Bounds from concavity in the spinless t–V model on the tetramerized chain at n = 1/2

Spinless fermions move on an infinite one-dimensional lattice with sites A, B, C and D in each cell. Each cell's bonds, with the far end's cell offset in brackets, are of three types:
  α (in tetramers): A–B, C–D, with t = 1, V = 6
  β (in tetramers): B–C, with t = 1, V = 6
  γ (between tetramers): D–A(1), with t = 0.3, V = 1.8
Each site has two bonds.

  H = Σ_bonds [−t T_ij + V q_i q_j],

with T_ij = c†_i c_j + h.c. and q_i = n_i − ½. There are n = 1/2 fermions per site, or 2 per cell, and e is the ground-state energy per site. Let x = 0.3 be the hopping on the γ bonds. What do energy bounds at other values of x prove about w = ⟨∂H/∂x⟩ per site, in any ground state at x = 0.3?

Bounds on e and w are rounded outwards (lower ones down, upper ones up). Gaps come from the printed numbers.

Here w = −0.25⟨T_ij on γ bonds⟩, averaged over equivalent terms. The ground state at x = 0.3 is a trial state at any other x, so e(x) ≤ e(0.3) + (x − 0.3)w. A lower bound at a larger x therefore limits w from below, and one at a smaller x from above.

Lower bounds come from Anderson's argument. In a symmetry-averaged state equivalent terms have equal means, so one cell of H has the same mean as any cluster operator h with the same total coefficient for each type of term. That mean is at least the lowest level of h over all particle numbers. The equivalent sites are A ~ D and B ~ C. The coefficients are optimized on the sites B0 C0 D0 A1 B1 C1, and then on A0 B0 C0 D0 A1 B1 C1 D1 A2 B2 C2 D2 A3, in 2 s a point. Sites are named by position, so B1 is site B of cell 1. Upper bounds are from matrix-product states of bond dimension up to 50. The gap between the two is given relative to the energy that the upper bound gains over uncorrelated sites, filled at random. These have energy 0.

At x = 0.3, with sites numbered from 1 as listed, the coefficients on six sites round to
  h = −2(T_23 + T_45)/2 − (T_12 + T_56)/2 − 0.3 T_34 + 12(q_2 q_3 + q_4 q_5)/2 + 6(q_1 q_2 + q_5 q_6)/2 + 1.8 q_3 q_4.
With 0, 1, 2, … fermions the lowest levels are about 4.95, −0.45, −5.50, −5.866, −5.50, −0.45, 4.95. The proved minimum gives e ≥ −5.8657/4 ≥ −1.4665.

At x = 0.6, the coefficients on six sites round to
  h = −2(T_23 + T_45)/2 − (T_12 + T_56)/2 − 0.6 T_34 + 12(q_2 q_3 + q_4 q_5)/2 + 6(q_1 q_2 + q_5 q_6)/2 + 1.8 q_3 q_4.
The levels are about 4.95, −0.58, −5.52, −5.918, −5.52, −0.58, 4.95. The proved minimum gives e ≥ −5.9185/4 ≥ −1.4797.

The table's other lower bounds, including all those on 13 sites, come from separate certificates that are not shown. Unless stated otherwise, what follows uses the better lower bound in each row.
x | lower bound, 6 sites | lower bound, 13 sites | upper bound | gap
0 | −1.4590 | −1.4268 | – | –
0.075 | −1.4603 | −1.4270 | – | –
0.15 | −1.4620 | −1.4274 | −1.4250 | 0.17%
0.225 | −1.4640 | −1.4282 | – | –
0.3 | −1.4665 | −1.4294 | −1.4268 | 0.18%
0.45 | −1.4724 | −1.4325 | – | –
0.6 | −1.4797 | −1.4371 | −1.4341 | 0.21%
0.9 | −1.4985 | −1.4502 | – | –
1.2 | −1.5228 | −1.4693 | – | –

The chords from x = 0.3 are:
  to 0: w ≤ (−1.4268 + 1.4268)/0.3 ≤ 0.000
  to 0.075: w ≤ (−1.4268 + 1.4270)/0.225 ≤ 0.001
  to 0.15: w ≤ (−1.4268 + 1.4274)/0.15 ≤ 0.004
  to 0.225: w ≤ (−1.4268 + 1.4282)/0.075 ≤ 0.019
  to 0.45: w ≥ (−1.4325 + 1.4268)/0.15 ≥ −0.038
  to 0.6: w ≥ (−1.4371 + 1.4268)/0.3 ≥ −0.035
  to 0.9: w ≥ (−1.4502 + 1.4268)/0.6 ≥ −0.039
  to 1.2: w ≥ (−1.4693 + 1.4268)/0.9 ≥ −0.048
So −0.035 ≤ w ≤ 0.000, from x = 0.6 and 0. The trial state has −0.016 (uncertified). With six sites the range is −0.107 to 0.108. The short chord to 0.45 is not the best, and over so small a step the gap 0.0026 amounts to 0.017 in w.

At x = 0.15 the best chords go to 0.45 and 0: w ≥ (−1.4325 + 1.4250)/0.3 ≥ −0.025 and w ≤ (−1.4250 + 1.4268)/0.15 ≤ 0.012, against −0.008 in the trial state.
At x = 0.6 the best chords go to 0.9 and 0.225: w ≥ (−1.4502 + 1.4341)/0.3 ≥ −0.054 and w ≤ (−1.4341 + 1.4282)/0.375 ≤ −0.015, against −0.033 in the trial state.
These two ranges overlap, so they do not prove that w changes at all. Concavity also fills in the table: e(0.375) is at least the average of −1.4294 and −1.4325, so at least −1.4310, and at most −1.4268 + 0.075 × (0.000) ≤ −1.4268.